Second-order perturbation theory made rigorous: a lower bound on the ²D energy of Ga²⁶⁺

In Ga²⁶⁺, N = 5 electrons move around a fixed nucleus of charge Z = 31. In atomic units their nonrelativistic Hamiltonian is H = Σ h_i + Σ 1/r_ij, with h = −½∇² − Z/r and the second sum over the 10 pairs. We bound E, the lowest energy with total spin S = 1/2, orbital angular momentum L = 2 and even parity, in the continuum and not just in a basis set. H conserves those and the z components of S and L, so we fix them all. States and levels of H always mean those of this sector. Working is shown rounded, but the final bounds have been verified in interval arithmetic from the exact integrals. Bounds on E are rounded outwards, and the windows between them come from the printed numbers. Some other working uses unrounded values, so its last digits may not match, and a number printed as zero may only be small.

Shells and pairs
The levels of h are −Z²/2n², which is −480.5 for the K shell (1s) and −120.125 for the L shell (2s and 2p). Call everything orthogonal to them external, or X. There h ≥ −Z²/18 = −53.4. The lowest occupation of the shells is K²L³, with a one-electron energy of −(11/8)Z² = −1321.375. Its only ²D term comes from the configuration 1s² 2s 2p². Call it Φ. Here are the hydrogenic pair states ψ, with the mean number of pairs that Φ has in each. The last column is the squared norm of the part of ψ/r₁₂ in which both electrons are external.
pair | number | ⟨r₁₂⟩ | ⟨1/r₁₂⟩ | both external
1s² ¹S | 1 | 0.07056 | 19.38 | 184
1s2s ¹S | 1/2 | 0.1990 | 7.187 | 34.9
1s2s ³S | 3/2 | 0.2020 | 5.826 | 0.950
1s2p ¹P° | 1 | 0.1648 | 8.056 | 18.1
1s2p ³P° | 3 | 0.1736 | 6.998 | 4.21
2s² ¹S | 0 | 0.2731 | 4.662 | –
2s2p ¹P° | 1/2 | 0.2170 | 5.934 | 12.3
2s2p ³P° | 3/2 | 0.2873 | 4.117 | 1.53
2p² ¹S | 0 | 0.2204 | 6.721 | –
2p² ³P | 0 | 0.2329 | 5.086 | –
2p² ¹D | 1 | 0.2279 | 5.740 | 12.3
The pairs 2s² ¹S and 2p² ¹S have the same symmetry. The element between them is 0.06089 for r₁₂.

The upper bound
Summed over the pairs, the repulsion is 19.38 + (1/2)·7.187 + (3/2)·5.826 + 8.056 + 3·6.998 + (1/2)·5.934 + (3/2)·4.117 + 5.740 = 75.6, so the hydrogenic state has the energy −1245.7. With Z − q in place of Z in its orbitals, it has −(11/8)(Z² − q²) + 2.440(Z − q). That is least at q = 0.887, and gives E ≤ −1246.8. Hydrogenic orbitals with the separate charges 30.6 for 1s, 29.6 for 2s and 28.7 for 2p, made orthogonal in order of n, give E ≤ −1247.6.

Floors under the other states
Bazley's inequality says that 1/r₁₂ ≥ Π(Π r₁₂ Π)⁻¹Π for any projector Π on pair states. For each pair we may choose Π according to where the other electrons are, since that commutes with everything that acts on the pair. Take Π to project on the KK, KL or LL pair states, whichever makes the number of K electrons 2. The resulting Hamiltonian conserves the occupation of the shells. With two K electrons, each pair within the K and L shells keeps a repulsion of 1/⟨r₁₂⟩. The exception is 2s² ¹S with 2p² ¹S, whose 2 × 2 matrix has to be inverted. That gives them 3.903 and 4.835, with −1.078 between them. All other pairs keep nothing.

In K²L²X, the K and L electrons must have spin 0 or 1. Of such terms, 1s² 2s² with 1s² 2p² ¹S keeps the least repulsion, 14.17 + 5.024 + 3·4.951 + 3.903 = 38.0 in 1s² 2s², likewise 42.4 in 1s² 2p², and −1.1 between them. The lower eigenvalue of that matrix is 37.7. In the same way, each other occupation that occurs in the sector has a floor under its energy.
occupation | one-electron energy ≥ | lowest term | repulsion kept | floor
K²L²X | −1254.6 | 1s² 2s² with 1s² 2p² ¹S | 37.7 | −1216.9
K²LX² | −1187.9 | 1s² 2s ²S | 24.1 | −1163.8
KL⁴ | −961.0 | – | 0 | −961.0
KL³X | −894.3 | – | 0 | −894.3
KL²X² | −827.5 | – | 0 | −827.5
L⁵ | −600.6 | – | 0 | −600.6
L⁴X | −533.9 | – | 0 | −533.9
L³X² | −467.2 | – | 0 | −467.2
Of the remaining occupations that symmetry doesn't rule out, K²X³ has the lowest floor, −1107.0.
Φ itself keeps a repulsion of 59.4, for an energy of −1262.0. So far, then, E ≥ −1262.1.

Treating Φ exactly
We needn't give up any repulsion in Φ. Let μ = ⟨Φ|H|Φ⟩ = −1245.7, and let R = (H − μ)Φ be the residual. Divide the states orthogonal to Φ into parts, such that H is at least the operator that equals μ + g_c on part c, and let w_c be the squared norm of R in that part. For a state aΦ + Σ χ_c, completing the square in each χ_c gives
⟨H − μ + x⟩ ≥ x|a|² + Σ [2 Re(a⟨χ_c|R⟩) + (x + g_c)|χ_c|²] ≥ [x − Σ w_c/(x + g_c)]|a|².
So E ≥ μ − x whenever every x + g_c is positive and x ≥ Σ w_c/(x + g_c). This is the Feshbach–Schur, or Löwdin, bound. Each gap g_c is a floor less μ.

Since Φ is an eigenstate of Σ h_i, R is just the part of (Σ 1/r_ij)Φ that is orthogonal to Φ. Its weight in KL²X² is (1/2)·34.9 + (3/2)·0.950 + 18.1 + 3·4.21 = 49.7. Its weight in K²L²X can be estimated from the spherical mean Y(r) of the potential that an outer electron feels from the others. The external part of Y times its orbital has a squared norm of ⟨Y²⟩ less the part within K and L, which is 660.6 − 568.8 = 91.9 for 2s and 745.7 − 661.0 = 84.7 for 2p. That adds up to 261 over the outer electrons, and with exchange and the other moves it is 213. Its whole squared norm is the variance σ² = 568, and the lowest gap is g = 28.8. Temple's inequality would give x = σ²/g = 19.7. Our inequality with a single part needs x(x + 28.8) = 568, or x = 13.4. But not all of R lies at the lowest floor. With one part for each occupation, x = 6.8:
part | weight w | gap g | w/(x + g)
K²L²X | 213 | 28.8 | 6.0
K²LX² | 20.8 | 81.9 | 0.2
KL⁴ | 15.9 | 284.7 | 0.1
KL³X | 76.4 | 351.5 | 0.2
KL²X² | 49.7 | 418.2 | 0.1
L⁵ | 0.280 | 645.1 | 0.0
L⁴X | 7.23 | 711.8 | 0.0
L³X² | 184 | 778.6 | 0.2

Step 1
We can divide a part further by the hydrogenic shell n of its external electrons, counting the continuum as n = ∞. Beyond shell n, each has h ≥ −Z²/2(n + 1)². At each step we try separating the next shell wherever we can, as far as n = 4 for one external electron and n = 3 for two.

Fixing the angular momentum l of a lone external electron fixes the parity of the others and limits their L, which can rule out their lowest term. In each part of K²L²X that isn't yet divided by l, we try separating the l with the most weight among those that would raise the floor.

The Hamiltonian H′ behind the floors discards D = H − H′ ≥ 0, whose mean in Φ is Δ = 75.6 − 59.4 = 16.3. With P = |Φ⟩⟨Φ|, our bound amounts to dropping (1 − P)D(1 − P). If we drop (1 − τP)D(1 − τP) instead, R is multiplied by τ, and Φ loses (1 − τ)²Δ. Writing s = Σ w_c/(x + g_c), the condition becomes x ≥ (1 − τ)²Δ + τ²s, which at the best τ is x ≥ sΔ/(s + Δ).

Of the seven divisions that we try, we list the best two.
try | x falls by
separate n = 3 in K²L²X | 1.5
separate l = 1 in K²L²X | 0.1
use the discarded repulsion | 1.9
So we use the discarded repulsion. Then x = 5.0, with s = 7.2.

Step 2
Of the seven divisions that we try, we list the best three.
try | x falls by
separate n = 3 in K²L²X | 0.9
separate l = 1 in K²L²X | 0.1
separate n = 3 in K²LX² | 0.0
So we separate n = 3 in K²L²X. Then x = 4.1, with:
part | weight w | gap g | w/(x + g)
K²L²X with n = 3 for X | 66.1 | 28.8 | 2.0
K²L²X with n ≥ 4 for X | 147 | 52.2 | 2.6

Step 3
The floors don't need any repulsion in Φ. So where Π would put a pair's electron back in the L shell to make K²L³, we can instead project on pairs with that electron in shell n = 3. The largest eigenvalue of r₁₂ is under 13.62/Z with a K partner and 16.81/Z with an L partner, so that shell's floor in K²L²X rises by 31(2/13.62 + 2/16.81) = 8.2. But Φ then keeps only its KK repulsion, so Δ grows to 61.5.

Of the eight divisions that we try, we list the best three.
try | x falls by
separate l = 1 in K²L²X with n = 3 for X | 0.0
separate n = 4 in K²L²X | 0.2
separate n = 3 in K²LX² | 0.0
let the n = 3 electron of K²L²X feel the repulsion | −0.6
We keep a try only if it lowers x by at least 0.2, before rounding. Here none does, so we stop.

The proof
Take x = 4.2. The lowest gap of any state is 28.8, so every x + g_c is positive, and Σ w_c/(x + g_c) = 66.085/32.999 + 147.20/56.357 + 20.800/86.144 + 15.897/288.94 + 76.416/355.67 + 49.679/422.41 + 0.28004/649.31 + 7.2288/716.05 + 184.11/782.78 = 5.49. With Δ = 16.26, that makes sΔ/(s + Δ) = 4.10 ≤ x. So E ≥ μ − 4.2, with μ ≥ −1245.8.

Result
−1250.0 ≤ E ≤ −1247.6. The window of 2.4 is 3.2% of the hydrogenic state's repulsion, where Bazley's inequality alone left 14.5. For comparison, we try the hydrogenic states of six other terms, each at its best q. Only 1s² 2s² 2p with 1s² 2p³ ²P° comes out below our window. It has a repulsion of 2.328Z, so with q = 0.846 its energy is at most −1250.2. That proves that the lowest ²D state lies at least 0.2 above the lowest ²P° state.